Using the spin of an open shell in a 2-RDM bound: 7 electrons in 6 orbitals of CrO₃⁻

CrO₃⁻, trigonal planar at the metal. Bond lengths in Å: Cr–O2, Cr–O3, Cr–O4 1.63. We keep 7 electrons in 6 delocalized ROHF/def2-SVP orbitals of the doublet, named by their main parts, and freeze the other 42. Filled in the mean field: 1 = σ(Cr–O2) + σ(Cr–O3) + σ(Cr–O4), 2 = σ(Cr–O2) − σ(Cr–O3) − σ(Cr–O4), 3 = σ(Cr–O3) − σ(Cr–O4). Half filled: 4 = d(Cr). Empty: 5 = σ*(O3–Cr–O4), 6 = σ*(Cr–O2).

H = Σ h_pq E_pq + ½ Σ (pq|rs)(E_pq E_rs − δ_qr E_ps), where E_pq = a_p†a_q + b_p†b_q, and a and b annihilate up and down electrons. Our bounds are for this finite model, defined by these rounded integrals, with h_pq = h_qp, (pq|rs) = (qp|rs) = (rs|pq) and all others zero. Repulsion integrals under 10 were replaced by their mean field. All energies are in millihartree.
h11 = −2966, h22 = −2978, h33 = −2978, h44 = −2943, h55 = −2739, h66 = −2738, h14 = −267, h26 = −332, h35 = 331
(11|11) = 440, (11|22) = 448, (11|33) = 448, (11|44) = 410, (11|55) = 428, (11|66) = 428, (22|22) = 539, (22|33) = 384, (22|44) = 444, (22|55) = 450, (22|66) = 473, (33|33) = 540, (33|44) = 444, (33|55) = 472, (33|66) = 450, (44|44) = 728, (44|55) = 580, (44|66) = 580, (55|55) = 575, (55|66) = 550, (66|66) = 575
(12|12) = 165, (13|13) = 165, (14|14) = 31, (15|15) = 40, (16|16) = 40, (23|23) = 78, (24|24) = 13, (25|25) = 23, (26|26) = 96, (34|34) = 13, (35|35) = 96, (36|36) = 23, (45|45) = 26, (46|46) = 26, (56|56) = 12
(11|14) = 16, (22|12) = 112, (22|14) = 24, (22|16) = −48, (22|24) = −18, (22|26) = −11, (22|35) = −53, (22|46) = 15, (33|12) = −112, (33|14) = 24, (33|16) = 48, (33|24) = 18, (33|26) = 54, (33|35) = 11, (33|46) = −15, (44|14) = 107, (44|26) = 137, (44|35) = −137, (55|12) = −13, (55|14) = 68, (55|26) = 100, (55|35) = −99, (66|12) = 14, (66|14) = 68, (66|26) = 99, (66|35) = −100
(12|16) = −66, (12|24) = −23, (12|26) = −50, (12|35) = −50, (12|46) = 27, (13|15) = 66, (13|23) = −112, (13|25) = −50, (13|34) = −23, (13|36) = 50, (13|45) = −27, (13|56) = 13, (14|26) = 42, (14|35) = −42, (15|23) = −48, (15|25) = −22, (15|34) = −18, (15|36) = 22, (16|24) = 18, (16|26) = 23, (16|35) = 22, (23|25) = 33, (23|34) = 18, (23|36) = −32, (23|45) = 15, (23|56) = −11, (25|36) = −19, (26|35) = −55

How cheaply can we narrow the window on the energy E of the lowest doublet, and how much comes from its spin alone? The variational 2-RDM (two-electron reduced density matrix) lower bound, or bootstrap, is a semidefinite program. Its unknowns are the one- and two-body moments (expectation values), and it minimizes ⟨H⟩ under conditions that the true state meets. The moments that it finds, the minimizer, need not be those of any state. They can be taken real, and averaged over spin rotations and the changes of orbitals' signs that leave H unchanged. For an open shell, averaging over rotations makes the program smaller but the bound weaker. We start with the sum rules ⟨N⟩ = 7, ⟨E_pq N⟩ = 7⟨E_pq⟩ and ⟨S²⟩ = ¾, and with ⟨O†O⟩ ≥ 0 for every O that removes two electrons (the P condition), adds two (Q) or moves one (G). Our plan from the start is to take the state with Sz = S in place of the average over rotations. In the first step we compare that with some cheap conditions, and then we set a target for the gap. At each later step we try further conditions, going on to larger ones, up to a limit, if none gains much. We shortlist them by their results, and from that list keep the cheapest that meets the target, or else the cheapest that gains at least three quarters as much as the best.

For orbital 1, say, α1 = a1†a1, β1 = b1†b1, α1′ = 1 − α1, n1 = E11, m1 = 2 − n1, S1 is its spin, and s1 and d1 project on single and double occupation. A configuration lists the number of electrons in each orbital. The upper bound comes from a truncated configuration-interaction (CI) trial state, here CISD (up to two electrons moved from 222100), at −12451.60. Its main configurations, with their weights rounded down, are 222100 98.1%, 220120 0.41%, 202102 0.40%, 211111 0.37%, 121210 0.11%, 112201 0.11%. We build several such states with the help of full CI, which is affordable here, and pick one with a small error. Full CI also guides the search, by showing how much is left to gain. Numbers are computed in floating point unless they are called proved. Proved bounds are rounded outwards. Unproved energies and gains can be off by 1 in their last digit, as we round them so that they add up. Working uses the printed numbers, an expectation value given without working uses the unrounded moments, and a 0 may be a small number rounded.

Step 1. P, Q and G give −12455.83, which leaves a gap of 4.23. We show a few of the moments, rounded, in units of 10⁻⁴. We mostly pick ones that differ a lot from the trial state's, or that a test below depends on.
moment | meaning | trial state | minimizer
d5 | σ*(O3–Cr–O4) doubly occupied | 51 | 82
n5n6 | electrons in σ*(O3–Cr–O4) times electrons in σ*(Cr–O2) | 44 | 234
S1·S4 | spin correlation of orbital 1 and d(Cr) | 0 | −33
S2·S5 | spin correlation of orbital 2 and σ*(O3–Cr–O4) | 9 | 15
S4·S5 | spin correlation of d(Cr) and σ*(O3–Cr–O4) | 0 | 18
S4·S6 | spin correlation of d(Cr) and σ*(Cr–O2) | 0 | 18
E51E43 | electrons from orbital 1 to σ*(O3–Cr–O4) and from orbital 3 to d(Cr) | 5 | 190
Against the trial state, the minimizer changes the terms of H that move no electrons by +7.3. Among the others, it saves most on moving two electrons from orbitals 1 and 3 to d(Cr) and σ*(O3–Cr–O4) (−2.1), then two electrons from orbitals 1 and 2 to d(Cr) and σ*(Cr–O2) (−2.1), then an electron from orbital 1 to d(Cr) (−0.8).

In this step we search separately for inequalities that involve the total spin, and reserve up to two numbered tests for them, even if other kinds of test promise more. To find the other numbered tests, we scan thousands of simple inequalities and equations at the minimizer, and pick a few that it breaks, favouring short ones with a large estimated gain.

(1) While d(Cr) holds one electron, the other orbitals have spin 0 or 1, to make ½ in all. Then S4·S = ½(S² + S4² − (S − S4)²) is ¾ or −¼. So S4·S ≤ ¾ s4.
⟨S4·S⟩ = ⟨¾ s4 + S1·S4 + S2·S4 + S3·S4 + S4·S5 + S4·S6⟩ = ¾(9948) + (−33) + 7 + 7 + 18 + 18 = 7478
⟨¾ s4 − S4·S⟩ = ¾(9948) − 7478 = −17, which is impossible. The trial state gives 0.1.

(2) Let T = S1 + S4, the spin of orbital 1 and d(Cr), and R = S − T. They must couple to spin ½, so T·S = ½(S² + T² − R²) is 0 if T² = 0, and otherwise has these ranges: T² = ¾, −¼ to ¾; T² = 2, −½ to 1. So T² − T·S ≥ 0.
⟨T·R⟩ = ⟨S1·S2 + S1·S3 + S1·S5 + S1·S6 + S2·S4 + S3·S4 + S4·S5 + S4·S6⟩ = −27 + (−27) + 10 + 10 + 7 + 7 + 18 + 18 = 16
With T·S = T² + T·R, ⟨T² − T·S⟩ = ⟨−T·R⟩ = −16, which is impossible. The trial state gives 16.8.

(3) W = S3·S5 − S2·S5 vanishes unless σ*(O3–Cr–O4) has an unpaired electron. If only orbital 3 has one too, W ≥ −¾, and if only 2 has, W ≥ −¼. If both have, W is 0 in the quartet and ±½√3 in the doublets. So, rounding down, W ≥ −⅞ s5.
⟨⅞ s5 + S3·S5 − S2·S5⟩ = ⅞(35) + (−35) − 15 ≈ −19.4, which is impossible. The trial state gives 13.6. Mixing in 19.4/33 ≈ 59% of the trial state would repair it, so alone it can close at most that much of the gap.

Erdahl's T2 condition is ⟨O†O + OO†⟩ ≥ 0 for any sum O of products of a creator followed by two annihilators. The three-body terms cancel. T2′ extends T2 by letting each of its two squares add its own single annihilators, on any of the same orbitals, to O. Three sets in braces give the orbitals for each of O's three factors. Doublet or quartet limits O to that spin. We can ask that a few orbitals have a positive reduced density matrix, with only the electron numbers and spins that the other orbitals can complete. Its higher moments are new unknowns, shared with any other condition on those orbitals.
A condition's cost is its number of Lagrange multipliers: one for an equation or inequality, and r(r + 1)/2 for each spin block with r rows, which makes 2034 for P, Q and G. Its least eigenvalue is that of its matrix at the current minimizer, in the moments' units, with a row for each distinct product of operators. Its gain is the rise in the bound when we add it and solve again. A density matrix has a row for each allowed state. Higher moments are chosen to make the least eigenvalue as large as possible, even where kept conditions share them.
Instead of averaging over rotations, we can take the member |ψ⟩ of the multiplet with Sz = S. Its up and down moments are then separate unknowns, the sum rules say that N↑ − 4, N↓ − 3 and S₊ = Σ a_p†b_p annihilate it, and each block has one change in Sz instead of one spin.
To search for good orbitals for a type of condition, we estimate the gains of many choices, solve with up to three of the most promising, and list the best. Other candidates may just take the orbitals of a numbered test. In all we solve with 15 conditions, and list 9.
condition | cost | least eigenvalue | gain
(3) alone | 1 | – | 0.05
(1) for every choice of orbitals | 6 | – | 0.11
(2) for every choice of orbitals | 15 | – | 0.07
density matrix of {1,5,6} | 104 | −1.1 | 0.25
density matrix of {2,3,5} | 104 | −1.1 | 0.09
T2′ on {1,5,6}†{2,3}{5,6} | 673 | −31 | 0.43
quartet T2 on {1,2,4,6}†{1,3,5,6}{2,3,5,6} | 820 | −28 | 1.07
T2 on {1,5,6}†{5,6}{2,3,4} | 837 | −29 | 0.45
P, Q and G for Sz = S | 5772 | – | 1.52
Taking Sz = S gains most in this table, but we put a low cap on the others' cost. Adding all of T1 instead, as defined below, would gain 2.20 at a cost of 2695. As planned, we take Sz = S from now on, and the gap falls to 2.71. We set a target of 0.7.

Step 2.
moment | meaning | trial state | minimizer
m1m3 | holes in orbital 1 times holes in orbital 3 | 19 | 70
n5n6 | electrons in σ*(O3–Cr–O4) times electrons in σ*(Cr–O2) | 44 | 154
α4 − β4 | spin density of d(Cr) | 9972 | 9949
α5 − β5 | spin density of σ*(O3–Cr–O4) | 8 | 20
E61E42 | electrons from orbital 1 to σ*(Cr–O2) and from orbital 2 to d(Cr) | −5 | −161

T1 is like T2, but for products of three annihilators. The negative eigenvalues of the whole T1 matrix, over spin orbitals, add up to −636 in those units, with most weight on products of the orbitals 236 (7%), 256 (6%), 235 (5%) and 135 (5%). Those of T2 add up to −3489, led by 5†35 (3%), 5†26 (3%), 6†25 (3%) and 6†26 (2%).

(4) This tests the amplitude for moving two electrons from orbital 3 and d(Cr) to orbital 1 and σ*(O3–Cr–O4) with the T2 operators u = a3†b1b4, v = a1†b1b5 and w = a1†b3b4, writing (u,v) for ⟨u†v + vu†⟩.
(u,u) = ⟨β1α3′β4 + β1′α3β4′⟩ = ⟨β1′ − β1′α3′ − β1′β4 + α3′β4⟩ = 48 − 31 − 43 + 24 = −2, which is already impossible
(v,v) = ⟨α1′β1β5 + α1β1′β5′⟩ = ⟨β1′ − α1′β1′ + α1′β5 − β1′β5⟩ = 48 − 15 + 16 − 18 = 31
(w,w) = ⟨α1′β3β4 + α1β3′β4′⟩ = ⟨β3′ − α1′β3′ + α1′β4 − β3′β4⟩ = 82 − 17 + 17 − 18 = 64
(u,v) = ⟨−a3†b5†b4a1⟩ = −6
(u,w) = ⟨−a3†b3†b1a1⟩ = −18
(v,w) = ⟨b1†b5†b4b3⟩ = 41
For O = 2u − v + w, (O,O) = 4(−2) + 31 + 64 − 4(−6) + 4(−18) − 2(41) = −43, which is impossible. The trial state gives 33.

Braces limit O to some orbitals. Spin-resolved P, Q and G count only the part of O|ψ⟩ whose spin equals its Sz = M ≥ 0. With O′ = [S₊, O] and O″ = [S₊, O′], its squared norm is ⟨O†O⟩ − ⟨O′†O′⟩/(2M + 2) + ⟨O″†O″⟩/(2(2M + 2)(2M + 3)). The quadrupole sum rules say that all two-body operators of spin 2 have zero expectation in a doublet.
We solve with 19 conditions, and list 12. From a long list like this one we also drop some at random, but never the best of all.
condition | cost | least eigenvalue | gain
(4) with any coefficients | 6 | −7.3 | 0.03
quadrupole sum rules | 120 | – | 0.08
T1 on {2,3}{2,3}{3,5,6} | 162 | −12 | 0.13
density matrix of {1,2,6} | 218 | – | 0.19
T2 on {5,6}†{5}{1,2,3} | 384 | −11 | 0.06
density matrices of all pairs | 390 | – | 0.01
T1 on {1,2,4,6} | 620 | −18 | 0.34
density matrices of {1,2,6}, {1,3,6} and {1,5,6} | 654 | – | 0.28
spin-resolved P | 786 | −4.1 | 0.02
spin-resolved Q | 786 | −3.9 | 0.03
T1 on {3,5}{1,5,6}{1,2,3,6} | 1572 | −20 | 0.78
spin-resolved G | 3294 | −3.4 | 0.13
We keep T1 on {3,5}{1,5,6}{1,2,3,6}, and the gap falls to 1.93.

Step 3.
moment | meaning | trial state | minimizer
s4 | d(Cr) singly occupied | 9973 | 9944
n5n6 | electrons in σ*(O3–Cr–O4) times electrons in σ*(Cr–O2) | 44 | 127
α4 − β4 | spin density of d(Cr) | 9972 | 9943
α6 − β6 | spin density of σ*(Cr–O2) | 8 | 18
E61E42 | electrons from orbital 1 to σ*(Cr–O2) and from orbital 2 to d(Cr) | −5 | −98

The negative eigenvalues of T1 add up to −308, led by 145 (7%), 146 (6%), 236 (5%) and 156 (5%). Those of T2 add up to −1911, led by 6†26 (2%), 5†35 (2%), 5†26 (2%) and 2†16 (2%).

(5) In a doublet, the spins of σ*(O3–Cr–O4) and σ*(Cr–O2) are correlated equally along every axis, since 3 S5z S6z − S5·S6 has spin 2, which can't couple ½ to ½.
⟨3 S5z S6z − S5·S6⟩ = ⟨½ α5α6 − ½ β5α6 − ½ α5β6 + a5†b6†b5a6 + ½ β5β6⟩ = ½(32) − ½(39) − ½(39) + 12 + ½(16) = −3, which is impossible.

We solve with 23 conditions, and list 12.
condition | cost | least eigenvalue | gain
T2 on {1,4} | 116 | −0.60 | 0.00
quadrupole sum rules | 120 | – | 0.06
density matrices of all pairs | 390 | – | 0.01
T1 on {1,2,4}{1,2,6}{1,2,6} | 482 | −7.5 | 0.13
T1 on {1,2,4,6} | 620 | −7.6 | 0.15
spin-resolved P | 786 | −2.1 | 0.02
spin-resolved Q | 786 | −0.85 | 0.02
T1 on {4,6}{1,2,3,4}{1,2,3,6} | 1812 | −13 | 0.29
T1 on {1,2,3,4,6} | 2660 | −13 | 0.33
spin-resolved G | 3294 | −4.5 | 0.07
all of T1 | 8610 | −17 | 1.17
T2′ on {1,2,4,6} | 9912 | −18 | 0.36
We keep all of T1, and the gap falls to 0.76.

We stop here, as the bound is within 0.3 of the exact energy.

The bound falls short of the target. All three spin-resolved conditions and the quadrupole sum rules, in place of our additions, would leave 2.41. Leaving out each addition in turn would lose 0.00 and 1.17. For comparison, P, Q and G for Sz = S would leave 0.50 with all of T2′ at a cost of 109632.

For the conditions that we kept, the Lagrange multipliers write H as a constant plus terms with nonnegative expectation values (a sum-of-squares certificate, too long to print). Rounding them and the trial state, checking in exact arithmetic and rounding the result outwards proves −12452.37 ≤ E ≤ −12451.60.
Evaluating the certificate in the trial state shows where the remaining gap is, rounded so as to add up: 0.01 in P, 0.15 in Q, 0.47 in G and 0.13 in all of T1. The other condition has under 0.01. Full CI gives −12452.06, so 0.46 of the gap is the trial state's own error.